A strict-correlation bound on the ground state of six electrons hopping on 6 sites of a square lattice

A finite lattice model has six spin-½ electrons, at most two per site. The sites are A (2,0), B (0,1), C (1,1), D (2,1), E (1,2), F (2,2):

      A
  B C D
    E F

The softened Coulomb pair energy 300/√(r² + 9) is rounded to w = 95, 90, 83, 80 at squared distances r² = 1, 2, 4, 5. A pair on one site has w = 100. A uniform field, adding 28 per unit of the first coordinate, gives the rounded site energies v = A 56, B 0, C 28, D 56, E 28, F 56. With n_i counting the particles on site i, the Hamiltonian is Ĥ = T + Σ v_i n_i + W, where W is the total repulsion and T hops with amplitude −t = −30 along the bonds AD, BC, CD, CE, DF, EF. E₀ is its lowest eigenvalue.

Bounds are rounded outwards (lower ones down, upper ones up). Gaps come from the printed numbers.

The pair energies are
    A   B   C   D   E   F
A 100  80  90  95  80  83
B     100  95  83  90  80
C         100  95  95  90
D             100  90  95
E                 100  95
F                     100

Upper bounds. Without hopping, the best configuration (list of occupied sites) is AABBEE, with repulsion 1300 and site energy 168, so E₀ ≤ 1468. A trial vector from diagonalizing 400 states of least |S_z| gives E₀ ≤ 1317.458, with ⟨n⟩ = A 1.27, B 1.76, C 0.48, D 0.72, E 1.17, F 0.59 (rounding makes them total 5.99). Gaps are relative to the 150.542 that hopping gains.

Lower bounds. For any potential u, Ĥ = (T + Σ (v_i + u_i) n_i) + (W − Σ u_i n_i). The first part describes free fermions, and is at least the sum of its lowest filled levels, which are rounded down here. The second is classical, and is at least its minimum over the 141 configurations.
1. Take u = 0. The filled levels sum to −2·34.213 + 2·0.209 + 2·26.672 = −14.664. The classical minimum is 1272, at AABBFF. So E₀ ≥ 1257.336 (gap 40%).
2. Take u = −v, which leaves bare hopping. The filled levels sum to −2·67.410 − 2·24.059 − 2·16.649 = −216.236. The classical minimum is 1300 + 168 = 1468, at AABBEE. So E₀ ≥ 1251.764 (gap 44%).
3. Take the mean field of the trial occupations, Σ_{j≠i} w_ij ⟨n_j⟩ + 50⟨n_i⟩, rounded and shifted: u = (11, 0, 91, 63, 38, 51). The filled levels sum to −2·8.675 + 2·34.195 + 2·55.668 = 162.376. The classical minimum is 1420 − 410 = 1010, at CCDDFF. So E₀ ≥ 1172.376 (gap 96%).
4. Maximize over u, which is Kohn–Sham theory with the strictly correlated functional, and round: u = (0, 13, 40, 23, 22, 5). The filled levels sum to −2·11.116 + 2·13.801 + 2·39.137 = 83.644. The classical minimum is 1281 − 53 = 1228, at AABBEF (tied with AABCEE, ABBDDE, ABBDEE, ABBDEF, ABCCEF and ABCDEE). So E₀ ≥ 1311.644 (gap 3.9%).

Before u is rounded, mixtures of the free ground states and of the classical minima share one density, A 1.23, B 1.74, C 0.51, D 0.75, E 1.15, F 0.63 (uncertified; rounding makes them total 6.01). The determinant of the filled levels is itself a trial state, with energy at most 1318.2. The gap of 5.814 has two sources: the trial vector lies 0.555 above step 4's sum of levels and 5.259 above its classical minimum. Eight of the vector's likeliest configurations are
configuration | repulsion W | Σu | W − Σu above its minimum | probability
ABBDEE | 1321 | 93 | 0 | 0.107
ABBDEF | 1304 | 76 | 0 | 0.104
AABBEF | 1281 | 53 | 0 | 0.090
AABBEE | 1300 | 70 | 2 | 0.077
ABBCDE | 1341 | 111 | 2 | 0.051
AABBCE | 1325 | 88 | 9 | 0.041
ABCDEF | 1336 | 103 | 5 | 0.033
AABCEF | 1311 | 80 | 3 | 0.030

Changing the hopping, with u optimized anew and each gap relative to that hopping's gain:
t | E₀ ≥, with u = 0 | E₀ ≥, best u | E₀ ≤ | gap
2 | 1383.4 | 1466.203 | 1466.314 | 6.6%
5 | 1380.4 | 1457.63 | 1458.55 | 9.7%
20 | 1321.4 | 1375.92 | 1380.48 | 5.2%
30 | 1257.3 | 1311.644 | 1317.458 | 3.9%
50 | 1121.0 | 1176.69 | 1183.92 | 2.5%
200 | 50.5 | 112.03 | 121.30 | 0.69%